Casimir bounds for Ni₉ as a 9-site fragment of the body-centred cubic lattice

All 9 sites are Ni²⁺ (s = 1). H = Σ J Sᵢ·Sⱼ over 13 bonds (model values, cm⁻¹):
J = 12 on 1–4, 2–4, 2–5, 3–4, 3–5, 3–6, 4–7, 4–8, 5–7, 5–8, 5–9, 6–8, 6–9
Bound E₀, the lowest of its 19,683 energies, by splitting H into solvable pieces.

Bounds are rounded outwards (lower ones down, upper ones up). Gaps, the slack and its shares come from the printed numbers.

If H is a sum of pieces, E₀ is at least the sum of their lowest eigenvalues. S(A) sums the spins on the sites A, so S(A)² = Σ s(s+1) + 2Σ Sᵢ·Sⱼ. Two such spins of sizes a and b, coupled to c (written a ⊗ b → c), have S(A)·S(B) = [c(c+1) − a(a+1) − b(b+1)]/2. Images are under the 4 symmetries generated by (3 8) and (2 7).

Minimizing each bond, E₀ ≥ −13×12×1×(1 + 1) = −312. That would need S₄·S(1,2,3,7,8) = −5×2 = −10, below its minimum −6.

A star is a site with some of its neighbours. A linear program shares the couplings among stars:
  12 S₄·S(1,2,3,7,8) ≥ −12×1×(5 + 1) = −72
  12 S₅·S(2,3,7,8,9) ≥ −12×1×(5 + 1) = −72
  12 S₆·S(3,8,9) ≥ −12×1×(3 + 1) = −48
So E₀ ≥ −72 − 72 − 48 = −192. Bicliques such as S(4,5)·S(2,3,7,8) gain nothing.

Any state's mean energy bounds E₀ from above. A collinear state with 4, 5, 6 down satisfies every bond and gives −13×12 = −156. In a coupled state Sᵢ acts as gᵢS(A) (projection theorem), with g = 1 at first. Joining A to B adds the energy K times the product S(A)·S(B), where K = Σ J gᵢgⱼ over the bonds between them:
  Align S(2,7) to 2: g = 1/2.
  Align S(3,8,9) to 3: g = 1/3.
  S(3,8,9) with S₆, 3 ⊗ 1 → 2: product (6 − 12 − 2)/2 = −4, K = 3×12×(1/3) = 12, energy −48; g scales by (12 − 4)/6 = 4/3 and −1/3.
  S(2,7) with S(3,6,8,9), 2 ⊗ 2 → 4: product (20 − 6 − 6)/2 = 4, K = 0, energy 0; g scales by 1/2 and 1/2.
  S(2,3,6,7,8,9) with S₅, 4 ⊗ 1 → 3: product (12 − 20 − 2)/2 = −5, K = 2×12×(1/4) + 3×12×(2/9) = 14, energy −70; g scales by (20 − 5)/12 = 5/4 and −1/4.
  S₁ with S(2,3,5…9), 1 ⊗ 3 → 4: product (20 − 2 − 12)/2 = 3, K = 0, energy 0; g scales by (2 + 3)/20 = 1/4 and 3/4.
  S(1,2,3,5…9) with S₄, 4 ⊗ 1 → 3: product (12 − 20 − 2)/2 = −5, K = 12×(1/4) + 2×12×(15/64) + 2×12×(5/24) = 13.625, energy −68.125.
So E₀ ≤ −48 − 70 − 68.125 = −186.125, with S = 3.

method | certified E₀ | relative gap to −188.96
13 bonds | ≥ −312.00 | 65%
+ 67 stars | ≥ −192.00 | 1.6%
+ 17 bicliques | ≥ −192.00 | 1.6%
+ mixtures of S(A)², S(B)², S(A)·S(B) (0.3 s) | ≥ −192.00 | 1.6%
SDP, ⟨O†O⟩ ≥ 0 for O linear in the spins (23 moments, <0.1 s) | ≥ −312.01 | 65%
SDP, O quadratic (342 moments, 0.2 s) | ≥ −189.21 | 0.13%
collinear | ≤ −156.00 | 17%
coupled | ≤ −186.12 | 1.5%
diagonalization (blocks ≤ 750, 0.5 s) | −188.97 to −188.96 | 0

Uncertified ⟨Sᵢ·Sⱼ⟩, averaged over images, in the ground state (coupled state in brackets): −1.198 (−1.250) on 1–4, −1.206 (−1.172) on 2–4, −1.198 (−1.250) on 2–5, −1.148 (−1.042) on 3–4, −1.172 (−1.111) on 3–5, −1.278 (−1.333) on 3–6, −1.183 (−1.111) on 5–9, −1.361 (−1.333) on 6–9. The last split's slack, −188.96 + 192 = 3.04, divides among its pieces by how far their means in that state (from unrounded correlations) exceed their minima:
piece | mean | minimum | share with images
12 S₄·S(1,2,3,7,8) | −70.88 | −72 | 37%
12 S₆·S(3,8,9) | −47.01 | −48 | 33%
12 S₅·S(2,3,7,8,9) | −71.08 | −72 | 30%

Diagonalization finds S = 3 for the ground state. It puts other total spins, led by 2, above −177.40, so at least 11.56 cm⁻¹ higher.